Lower bounds from smaller clusters, for charges (+2, −3, −1, +2) of masses (10, 5, 2, 1)

Four point charges move in continuous three-dimensional space, with H = Σ pᵢ²/2mᵢ + Σᵢ<ⱼ qᵢqⱼ/rᵢⱼ and ħ = 1. Particles 1 to 4 have charges +2, −3, −1, +2 and masses 10, 5, 2, 1. E is the bottom of the spectrum, at zero total momentum. Labels such as 12 name groups of particles. Bound E by splitting H.

Bounds are rounded outwards (lower ones down, upper ones up). Gaps, and percentages of them, come from the printed numbers.

If H is split into pieces, E is at least the sum of their ground energies. An attraction −g/r with kinetic energy νk²/2, where the momentum k is conjugate to the separation, has the ground energy −g²/(2ν). An isolated pair has ν = 1/mᵢ + 1/mⱼ:
attracting pairs | g | ν | energy alone
12 | 6 | 0.3 | −60
13 | 2 | 0.6 | −10/3
24 | 6 | 1.2 | −15
34 | 2 | 1.5 | −4/3

Drop the repulsions (14, 23) and divide each particle's kinetic energy equally among its attractions. Rounded down, the pairs get ν₁₂ = 0.15; ν₁₃ = 0.3; ν₂₄ = 0.6; ν₃₄ = 0.75, so E ≥ −½[36/0.15 + 4/0.3 + 36/0.6 + 4/0.75] ≥ −159.34. Better, particle 1 gives all to 12; 2 gives all to 12; 3 gives 0.6 to 13 and 0.4 to 34; 4 gives 0.9 to 24 and 0.1 to 34. Then ν₁₂ = ν₁₃ = ν₃₄ = 0.3; ν₂₄ = 0.9, and E ≥ −½[36/0.3 + 2 × 4/0.3 + 36/0.9] ≥ −93.34.

At zero total momentum p₁ can be eliminated, and any combination Σcₙpₙ with cⱼ − cᵢ = 1 (and c₁ = 0) is conjugate to the separation of i and j. A semidefinite program picks
k₁₂ = p₂ + 0.332p₃ + 0.474p₄, ν₁₂ = 0.297
k₁₃ = 0.021p₂ + p₃ + 0.119p₄, ν₁₃ = 0.39
k₂₄ = −0.044p₂ + 0.127p₃ + 0.956p₄, ν₂₄ = 1.027
k₃₄ = 0.006p₂ − 0.576p₃ + 0.424p₄, ν₃₄ = 0.482
To three decimals, Σνk² is 0.299p₂² + 0.599p₃² + 1.098p₄² + 0.199p₂·p₃ + 0.2p₂·p₄ + 0.2p₃·p₄, and twice the kinetic energy is 0.3p₂² + 0.6p₃² + 1.1p₄² + 0.2p₂·p₃ + 0.2p₂·p₄ + 0.2p₃·p₄. Unrounded, the latter minus the former is positive semidefinite. So E ≥ −½[36/0.297 + 4/0.39 + 36/1.027 + 4/0.482] ≥ −87.42.

A triple can also keep part of a repulsion. Each takes a positive part of the kinetic form, which fixes its three ν (rounded here, with their shares of the isolated values; the rest of each is spent in triples that lack that pair). Its energy is at least inf (hφ)/φ for its Hamiltonian h and any φ > 0 (Barta). Here log φ is a polynomial of 255 terms in compactified distances, and Bernstein expansions verify the infimum. With optimized shares:
123: potential −1.5/r₁₂ − 2/r₁₃ + 1.95/r₂₃, with ν₁₂ = 0.07495 (25%), ν₁₃ = 0.14820 (25%), ν₂₃ = 0.12312 (18%). Its pair 12 alone would have −15.01, and the triple is above −15.127.
124: potential −4.5/r₁₂ − 4.8/r₂₄ + 4/r₁₄, with ν₁₂ = 0.2250 (75%), ν₂₄ = 0.5848 (49%), ν₁₄ = 0.4759 (43%). Its pair 12 alone would have −45.00, and the triple is above −45.899.
234: potential −1.2/r₂₄ − 2/r₃₄ + 1.05/r₂₃, with ν₂₄ = 0.5974 (50%), ν₃₄ = 1.3067 (87%), ν₂₃ = 0.3305 (47%). Its pair 34 alone would have −1.531, and the triple is above −1.955.
No attraction goes to 134. So E ≥ −15.127 − 45.899 − 1.955 ≥ −62.99.

From above, 200 correlated Gaussians give E ≤ −62.60, in ball arithmetic. Relative to that energy:
pieces | E ≥ | gap | seconds
pairs, equal shares | −159.34 | 155% | –
pairs, tuned shares | −93.34 | 49% | –
pairs, mixed momenta | −87.42 | 40% | 0.04
triples | −62.99 | 0.62% | 71
Thus −62.99 ≤ E ≤ −62.60, from the row for triples. Triples close 98% of the gap that pairs leave.

The rest is uncertified. The triples' own trial energies add up to −62.72, so up to about 69% of their gap comes from bounding them, and the rest from the splitting. With the repulsions dropped, the best triples would give about −86.5. In the Gaussian state the repulsion is 7.60 (14) and 2.96 (23), or 43% of the pairs' gap of 24.82. Each triple's mean in that state exceeds its bound. The last column is the loss, relative to |E|, of the best splitting without that triple and its copies.
triple | mean | excess, over all copies | loss without it
123 | −14.972 | 0.155 | 4.6%
124 | −45.723 | 0.176 | 22%
234 | −1.908 | 0.047 | 2.3%

The relaxations' optimal ⟨1/r⟩, beside the Gaussian state's:
pairs | coupling | pairs' optimum | triples' optimum | Gaussians
12 | −6 | 20.2 | 20 | 20.0
13 | −2 | 5.13 | 1.1 | 0.990
14 | +4 | dropped | 1.9 | 1.90
23 | +3 | dropped | 1.0 | 0.988
24 | −6 | 5.84 | 2.0 | 1.93
34 | −2 | 4.15 | 1.3 | 1.18